Proving the ground-state spin of a seven-site cluster with 11 bonds as the repulsion varies

The seven sites have one orbital each, and the 11 bonds are 1–2–3–4–5–6, 1–6, 1–7, 2–6, 3–7, 4–7 and 5–7. The Hamiltonian is H = −t Σ hᵢⱼ + U Σ nᵢ↑nᵢ↓, where hᵢⱼ = Σσ (c†ᵢσ cⱼσ + h.c.) hops along a bond. Here t = 1, so energies are in units of t.

E(S) is the finite model's lowest energy with six electrons and total spin S. Which spin is lowest at each point of 6 ≤ U ≤ 24?

Lower bounds are rounded down, intervals where the spin is proved are rounded inwards, and those that contain a crossing outwards. Percentages come from the printed intervals.

The one-electron levels are −3.178, −1.488, −0.618, 0.148, 1.272, 1.618 and 2.246, so six free electrons close a shell below a gap of 0.766. Values on a grid prove nothing in between, but each E is a minimum of functions linear in U, and so is concave. It therefore lies above the chord through any two lower bounds, between their points, and below the straight line ⟨H(U)⟩ of any one trial state, whose slope is that state's number of doubly occupied sites. The lower bounds below come from verified Cholesky factorizations (the numbers of multiplets are 490 for S = 0 and 588 for S = 1; 1.9 s in all), and the lines from the lowest state at each point, rounded upwards.

U | E(0) ≥ | line above E(0) | E(1) ≥ | line above E(1) | other spins ≥
6 | −5.7397 | −8.0185 + 0.3799U | −5.6381 | −7.7122 + 0.3458U | −4.2665
8 | −5.1256 | −7.1008 + 0.247U | −5.0731 | −6.9086 + 0.2295U | −3.9329
10 | −4.7150 | −6.4184 + 0.1704U | −4.6893 | −6.2904 + 0.1602U | −3.7199
11 | −4.5582 | −6.1456 + 0.1444U | −4.5416 | −6.0392 + 0.1362U | −3.6375
12 | −4.4246 | −5.9083 + 0.1237U | −4.4154 | −5.8193 + 0.117U | −3.5667
14 | −4.2096 | −5.5175 + 0.0935U | −4.2115 | −5.4545 + 0.0888U | −3.4519
16 | −4.0445 | −5.2106 + 0.0729U | −4.0544 | −5.1663 + 0.0696U | −3.3628
18 | −3.9141 | −4.9642 + 0.0584U | −3.9298 | −4.9339 + 0.0558U | −3.2919
20 | −3.8085 | −4.7625 + 0.0478U | −3.8288 | −4.743 + 0.0458U | −3.2340
24 | −3.6486 | −4.4529 + 0.0336U | −3.6752 | −4.4492 + 0.0323U | −3.1457

The lines above E(1) from U = 20 and 24 meet at U ≈ 21.763, at a height of −3.7463. The nearest rival chord, under E(0), is at −3.7380 there and clears both ends too, so S = 1 on that whole interval. Between U = 12 and 14, the chord under E(1) minus the line −5.9083 + 0.1237U above E(0) goes from 0.0085 to −0.0350, which gives S = 0 from 12 up to 12.39. Between U = 16 and 14, the chord under E(0) minus the line −5.1663 + 0.0696U above E(1) goes from 0.0082 to −0.0177, which gives S = 1 from 16 down to 15.37. The points were chosen one at a time, each near the middle of a stretch that was still open, skipping any where the two lowest E(S) nearly tie numerically at both ends. Using every interval's chords and the lines from its two ends, they decide this much:

point added | proved | share of the range left open
6 and 24 | S = 0 on (6, 6.37); S = 1 on (23.7, 24) | 96%
16 | S = 0 on (6, 6.45); S = 1 on (15.92, 16.4) and (22.53, 24) | 87%
12 | S = 0 on (6, 6.57) and (11.9, 12.25); S = 1 on (15.68, 16.4) and (22.53, 24) | 83%
20 | S = 0 on (6, 6.57) and (11.9, 12.25); S = 1 on (15.68, 16.77) and (18.6, 24) | 59%
8 | S = 0 on (6, 8.62) and (11.8, 12.25); S = 1 on (15.68, 16.77) and (18.6, 24) | 47%
14 | S = 0 on (6, 8.62) and (11.8, 12.39); S = 1 on (13.91, 14.27), (15.37, 16.77) and (18.6, 24) | 42%
10 | S = 0 on (6, 10.75) and (11.36, 12.39); S = 1 on (13.91, 14.27), (15.37, 16.77) and (18.6, 24) | 28%
18 | S = 0 on (6, 10.75) and (11.36, 12.39); S = 1 on (13.91, 14.27) and (15.37, 24) | 18%
11 | S = 0 on (6, 12.39); S = 1 on (13.91, 14.27) and (15.37, 24) | 15%

The singlet and the triplet cross somewhere in 12.39 ≤ U ≤ 13.91. At U = 14 their lines' slopes are 0.0935 and 0.0888, so raising U favours the triplet.